Superlattice of three kinds of layer, with ε₁, ε₂, ε₃, ε₄, ε₅, ε₆ and ε₇

An infinite stack has layers of kinds A, B and C. A bracket is 1 if the layers that end at i match it, forwards or backwards, and 0 otherwise, where a dot matches any layer. The energy is the sum over i of w = ε₁[B] + ε₂[C] + ε₃[AB] + ε₄[AC] + ε₅[BC] + ε₆[A.C] + ε₇[C.C]. Bound the least energy per layer, E₀, over all sequences, for (ε₁, ε₂, ε₃, ε₄, ε₅, ε₆, ε₇) = (2, −4, 1, 1, 1, −1, 2), (2, −2, 1, −1, −2, 2, 2) and (1, −1, −4, −4, 3, 2, 2).

A sequence is a walk v → v′ on 9 states, the last two symbols, and w(x) is the cost of appending x. For any function u, u(v′) − u(v) telescopes, so E₀ ≥ min [w + u(v′) − u(v)] over all steps. Any cycle's mean cost is an upper bound, and the best u reaches the minimum mean cycle.

For (2, −4, 1, 1, 1, −1, 2), no step is cheaper than appending C to AC, so E₀ ≥ −4 − 1 = −5. Let fₖ(v) = min [w + fₖ₋₁(v′)], with f₀ = 0, be the least cost of k steps from v.

v | w(A) | w(B) | w(C) | f₁ | f₂ | f₃ | f₄
AA | 0 | 3 | −4 | −4 | −9 | −11 | −13
AB | 1 | 2 | −4 | −4 | −8 | −10 | −12
AC | 1 | 3 | −5 | −5 | −7 | −9 | −11
BA | 0 | 3 | −3 | −3 | −8 | −10 | −12
BB | 1 | 2 | −3 | −3 | −7 | −9 | −11
BC | 1 | 3 | −4 | −4 | −6 | −8 | −10
CA | −1 | 3 | −1 | −1 | −6 | −10 | −12
CB | 0 | 2 | −1 | −1 | −5 | −8 | −10
CC | 0 | 3 | −2 | −2 | −4 | −6 | −10

Cutting the walk into free pieces of k steps gives E₀ ≥ min fₖ/k = −5, −9/2, −11/3, −13/4. Karp's algorithm finds the cycle (AACC), which gives E₀ ≤ −5/2, leaving gaps of 56%, 44%, 26%, 17%. Gaps are relative to the full range of the energy per layer, from the minimum to the maximum mean cycle, 9/2. Take u = min [fₖ + (5/2)k] over k = 0 to 4. Then no excess Δ = w + u(v′) − u(v) + 5/2 is negative:

v | u | Δ(A) | Δ(B) | Δ(C)
AA | −4 | 5/2 | 13/2 | 0
AB | −3 | 7/2 | 11/2 | 0
AC | −5/2 | 7/2 | 15/2 | 0
BA | −3 | 3/2 | 11/2 | 0
BB | −2 | 5/2 | 9/2 | 0
BC | −3/2 | 5/2 | 13/2 | 0
CA | −5/2 | 0 | 5 | 3/2
CB | −1/2 | 0 | 3 | 1/2
CC | 0 | 0 | 5 | 1/2

Δ vanishes along CC → CA → AA → AC → CC, which repeats (AACC), so E₀ = (ε₂ + ε₄ + 2ε₆)/2 = −5/2. No other cycle ties. A cheapest fault, …(AACC) C (AACC)…, pays 1/2 on CC → CC. Now vary ε₄ alone. As E₀ is concave, certificates at the crossings and limits (not shown) prove the whole table.

a ground state | E₀ | range
(AC) | ε₄ − 1 | ε₄ ≤ −5
(ACC) | (2ε₄ − 8)/3 | −5 ≤ ε₄ ≤ −2
(AACC) | (ε₄ − 6)/2 | −2 ≤ ε₄ ≤ 2
(C) | −2 | ε₄ ≥ 2

For (2, −2, 1, −1, −2, 2, 2), no step is cheaper than appending C to BB, so E₀ ≥ −2 − 2 = −4.

v | w(A) | w(B) | w(C) | f₁ | f₂ | f₃ | f₄
AA | 0 | 3 | −1 | −1 | −2 | −3 | −5
AB | 1 | 2 | −2 | −2 | −4 | −4 | −6
AC | −1 | 0 | 0 | −1 | −2 | −4 | −4
BA | 0 | 3 | −3 | −3 | −4 | −5 | −7
BB | 1 | 2 | −4 | −4 | −6 | −6 | −8
BC | −1 | 0 | −2 | −2 | −2 | −4 | −6
CA | 2 | 3 | −1 | −1 | −2 | −3 | −5
CB | 3 | 2 | −2 | −2 | −4 | −4 | −6
CC | 1 | 0 | 0 | 0 | −2 | −4 | −4

So E₀ ≥ min fₖ/k = −4, −3, −2, −2. Karp's algorithm finds the cycle (BCC), which gives E₀ ≤ −4/3, leaving gaps of 80%, 50%, 20%, 20%. Gaps are relative to the full range, 10/3. Take u = min [fₖ + (4/3)k] over k = 0 to 4. Then no excess Δ = w + u(v′) − u(v) + 4/3 is negative:

v | u | Δ(A) | Δ(B) | Δ(C)
AA | 0 | 4/3 | 3 | 1/3
AB | −4/3 | 2 | 4/3 | 0
AC | 0 | 1/3 | 0 | 4/3
BA | −5/3 | 3 | 14/3 | 0
BB | −10/3 | 4 | 10/3 | 0
BC | −2/3 | 1 | 2/3 | 0
CA | 0 | 10/3 | 3 | 1/3
CB | −4/3 | 4 | 4/3 | 0
CC | 0 | 7/3 | 0 | 4/3

Δ vanishes along CC → CB → BC → CC, which repeats (BCC), so E₀ = (ε₁ + 2ε₂ + 2ε₅ + ε₇)/3 = −4/3. No other cycle ties. A cheapest fault, …(BCC) BCBCC (BCC)…, pays 2/3 on BC → CB. Now vary ε₇ alone.

a ground state | E₀ | range
(C) | ε₇ − 2 | ε₇ ≤ 0
(BCC) | (ε₇ − 6)/3 | 0 ≤ ε₇ ≤ 3
(BBCC) | −1 | ε₇ ≥ 3

For (1, −1, −4, −4, 3, 2, 2), no step is cheaper than appending C to BA, so E₀ ≥ −1 − 4 = −5.

v | w(A) | w(B) | w(C) | f₁ | f₂ | f₃ | f₄
AA | 0 | −3 | −3 | −3 | −7 | −12 | −16
AB | −4 | 1 | 4 | −4 | −9 | −13 | −16
AC | −4 | 4 | 1 | −4 | −7 | −11 | −16
BA | 0 | −3 | −5 | −5 | −9 | −12 | −16
BB | −4 | 1 | 2 | −4 | −9 | −13 | −16
BC | −4 | 4 | −1 | −4 | −7 | −11 | −16
CA | 2 | −3 | −3 | −3 | −7 | −12 | −16
CB | −2 | 1 | 4 | −2 | −7 | −11 | −14
CC | −2 | 4 | 1 | −2 | −5 | −9 | −14

So E₀ ≥ min fₖ/k = −5, −9/2, −13/3, −4. Karp's algorithm finds the cycle (ABAC), which gives E₀ ≤ −4, leaving gaps of 13%, 6.3%, 4.2%, 0. Gaps are relative to the full range, 8. Take u = min [fₖ + 4k] over k = 0 to 4. Then no excess Δ = w + u(v′) − u(v) + 4 is negative:

v | u | Δ(A) | Δ(B) | Δ(C)
AA | 0 | 4 | 0 | 1
AB | −1 | 0 | 5 | 9
AC | 0 | 0 | 8 | 5
BA | −1 | 5 | 1 | 0
BB | −1 | 0 | 5 | 7
BC | 0 | 0 | 8 | 3
CA | 0 | 6 | 0 | 1
CB | 0 | 1 | 4 | 8
CC | 0 | 2 | 8 | 5

Δ vanishes along AC → CA → AB → BA → AC, which repeats (ABAC), so E₀ = (ε₁ + ε₂ + 2ε₃ + 2ε₄)/4 = −4. No other cycle ties. A cheapest fault, …(ABAC) AC (ABAC)…, pays 1 on CA → AC. Now vary ε₂ alone.

a ground state | E₀ | range
(C) | 2 + ε₂ | ε₂ ≤ −10
(AC) | (ε₂ − 6)/2 | −10 ≤ ε₂ ≤ −3
(ABAC) | (ε₂ − 15)/4 | −3 ≤ ε₂ ≤ 1
(AB) | −7/2 | ε₂ ≥ 1